Finite-size gap criteria for a 4-state chain with a matrix-product ground state

On an infinite chain with the states |0⟩, |1⟩, |2⟩, |3⟩, Ω has amplitudes ⋯A(s₁)A(s₂)⋯, where
A(0) = [[0,1], [3,0]]
A(1) = [[0,0], [0,2]]
A(2) = [[0,0], [1,0]]
A(3) = [[1,0], [0,0]]
In H = Σhᵢ, each h projects 2 adjacent sites on the kernel of their density matrix in Ω. Bound the bulk gap Δ.

All bounds are rounded outwards (lower ones down, upper ones up). The percentage width comes from the printed bounds, as does the percentage after “at least”, which is rounded down.

The entries of A(s₁)A(s₂) give the 2-site states that occur in Ω:
(1,1): 3|00⟩ + |02⟩ + |33⟩
(1,2): 2|01⟩ + |30⟩
(2,1): 3|03⟩ + 6|10⟩ + 2|12⟩ + |23⟩
(2,2): 3|00⟩ + 4|11⟩ + |20⟩
They span 4 of 16 dimensions. Products of length 1 span all 2×2 matrices and 2 sites have exactly 4 zero-energy states. So on any longer stretch those differ only by their end indices, and Ω is the infinite chain's only one. The range of h is the orthogonal complement, spanned by these orthogonal vectors (squared norms in brackets):
φ₁ = |13⟩ (1); φ₂ = |21⟩ (1); φ₃ = |22⟩ (1); φ₄ = |31⟩ (1); φ₅ = |32⟩ (1)
φ₆ = |02⟩ − |33⟩ (2); φ₇ = |11⟩ − 4|20⟩ (17); φ₈ = 34|00⟩ − 51|02⟩ − 24|11⟩ − 6|20⟩ − 51|33⟩ (6970)
φ₉ = |01⟩ − 2|30⟩ (5)
φ₁₀ = |03⟩ − |12⟩ − |23⟩ (3); φ₁₁ = |03⟩ − |10⟩ + 2|12⟩ − |23⟩ (7); φ₁₂ = 19|03⟩ − 12|10⟩ − 4|12⟩ + 23|23⟩ (1050)

H² is H plus anticommutators, and only those of overlapping terms can be negative. Projectors obey {h₁,h₂} ≥ −c(h₁ + h₂), where c² is the largest eigenvalue x < 1 of h₁h₂. Its distinct blocks with such an x above 0, with the inner products of the unnormalized vectors:
On the 18 states connected to |000⟩ h₁ and h₂ have ranks 12 and 12; x = 0.606
On the 14 states connected to |001⟩ h₁ and h₂ have ranks 10 and 10; x = 0.665
On the 14 states connected to |003⟩ h₁ and h₂ have ranks 10 and 10; x = 0.0208
φ₄|0⟩, φ₄|2⟩, φ₅|3⟩, φ₉|3⟩ against |0⟩φ₁, |3⟩φ₁₀, |3⟩φ₁₁, |3⟩φ₁₂: [[0,0,−1,−12], [0,−1,2,−4], [0,−1,−1,23], [1,−2,−2,−38]]; (250x − 9)(x − 1)³ = 0; x = 9/250
φ₁|0⟩, φ₁₀|1⟩, φ₁₁|1⟩, φ₁₂|1⟩ against |1⟩φ₂, |0⟩φ₄, |2⟩φ₄, |1⟩φ₉: [[0,0,0,−2], [−1,1,−1,0], [2,1,−1,−1], [−4,19,23,−12]]; (125x − 72)(x − 1)³ = 0; x = 72/125
So c ≤ 0.816: H² ≥ (1 − 2c)H has coefficient −0.632 and fails.

Finite-size criteria. Let εₘ be the least nonzero level of m consecutive terms. Here ε₅ ≥ 0.1625, so for weights wⱼ the translates of (Σwⱼhⱼ)² sum to at least ε₅(Σwⱼ)²H/5, by Cauchy–Schwarz. That sum counts the products of terms n apart with weight qₙ = Σwⱼwⱼ₊ₙ. Compared with q₁H², it lacks only products of commuting terms, which are ≥ 0, and h² = h bounds its excess.
Knabe's flat weights: w = (1, 1, 1, 1, 1), q = (5, 4, 3, 2, 1), so 4H² + H ≥ (5²/5)·0.1625H, which is empty unless ε₅ > 1/5.
Gosset and Mozgunov's j(m + 1 − j): w = (5, 8, 9, 8, 5), q = (259, 224, 154, 80, 25), so 224H² + 35H ≥ (35²/5)·0.1625H, and Δ ≥ 0.0214.

The transfer map E(X) = ΣA(s)XA(s)ᵀ is [[1,1], [10,4]] on X₁₁,X₂₂ and [[0,3], [3,0]] on X₁₂,X₂₁. From (x + 3)(x + 1)(x − 3)(x − 6) = 0 its top eigenvalue is λ = 6, with left eigenvector L = diag(2, 1) and right R = diag(1, 5). The next in modulus is 3, so the correlation length is 1.44.

Upper bound. Superpose, with phases zˣ = e^(ikx), the states in which site x has B in place of A, where B(0) = 3e₁₁ + 3e₂₂, B(1) = 2e₁₂, B(2) = e₁₁, B(3) = 3e₂₁ in matrix units eᵢⱼ. A term of H feels only the copies with B under it, and each φ contributes:
φ | N = ⟨φ|BA + zAB⟩ | tr(N†LNR)/‖φ‖²
φ₁ | 6ze₂₁ | 36
φ₂ | 2ze₂₂ | 20
φ₃ | ze₂₁ | 1
φ₄ | 2ze₁₂ | 40
φ₅ | ze₁₁ | 2
φ₆ | 3ze₂₁ | 9/2
φ₇ | −12ze₂₁ | 144/17
φ₈ | 102ze₁₂ + 135ze₂₁ | 17.54
φ₉ | −6ze₁₁ + 6ze₂₂ | 252/5
φ₁₀ | 3ze₁₁ | 6
φ₁₁ | 3ze₁₁ − 6ze₂₂ | 198/7
φ₁₂ | 57ze₁₁ − 72ze₂₂ | 5403/175
The sum 245.07, over λ²tr(LR) = 252, is the energy per site: 0.9725 at k = 0. Copies 0,1,2,3 sites apart overlap by 19/7, 3/2, 19/28, 3/8, and the Fourier sum of all overlaps is the squared norm per site, 179/21. So Δ ≤ 0.115. The single mode Σₓe^(ikx)(Oₓ − ⟨O⟩)Ω with O = |0⟩⟨1| and k = 0 gives 0.243. Optimizing B on 1, 2, 3, 4 sites (12, 48, 192, 768 parameters, 4 s) gives Δ ≤ 0.1140, 0.1134, 0.1132, 0.1131 at k = 0.

The lower bounds from each length follow, except Knabe's, which is never positive. A semidefinite program also finds a γ for which H² − γH splits into positive m-term pieces and positive distant products, so Δ ≥ γ.
m | largest matrix | εₘ ≥ | Gosset–Mozgunov | unknowns in the program | γ | seconds
2 | 18 | 0.1842 | none | 18 | 0.0204 | 0.04
3 | 69 | 0.1994 | none | 356 | 0.0998 | 0.2
4 | 249 | 0.1629 | none | 5912 | 0.1085 | 49
5 | 920 | 0.1625 | 0.0214 | – | not run | 2

So 0.1085 ≤ Δ ≤ 0.1131, a width of 4.1% of the upper bound. The level ε₅ exceeds Δ by at least 43%.

Multiplying A(3) by t and rebuilding h gives these brackets, from γ on 3 terms and B on 3 sites:
t | correlation length | Δ
1/3 | 1.53 | 0.0364 to 0.0387
1/2 | 1.52 | 0.0513 to 0.0514
1 | 1.44 | 0.0998 to 0.114
2 | 1.15 | 0.241 to 0.270
3 | 0.796 | 0.281 to 0.303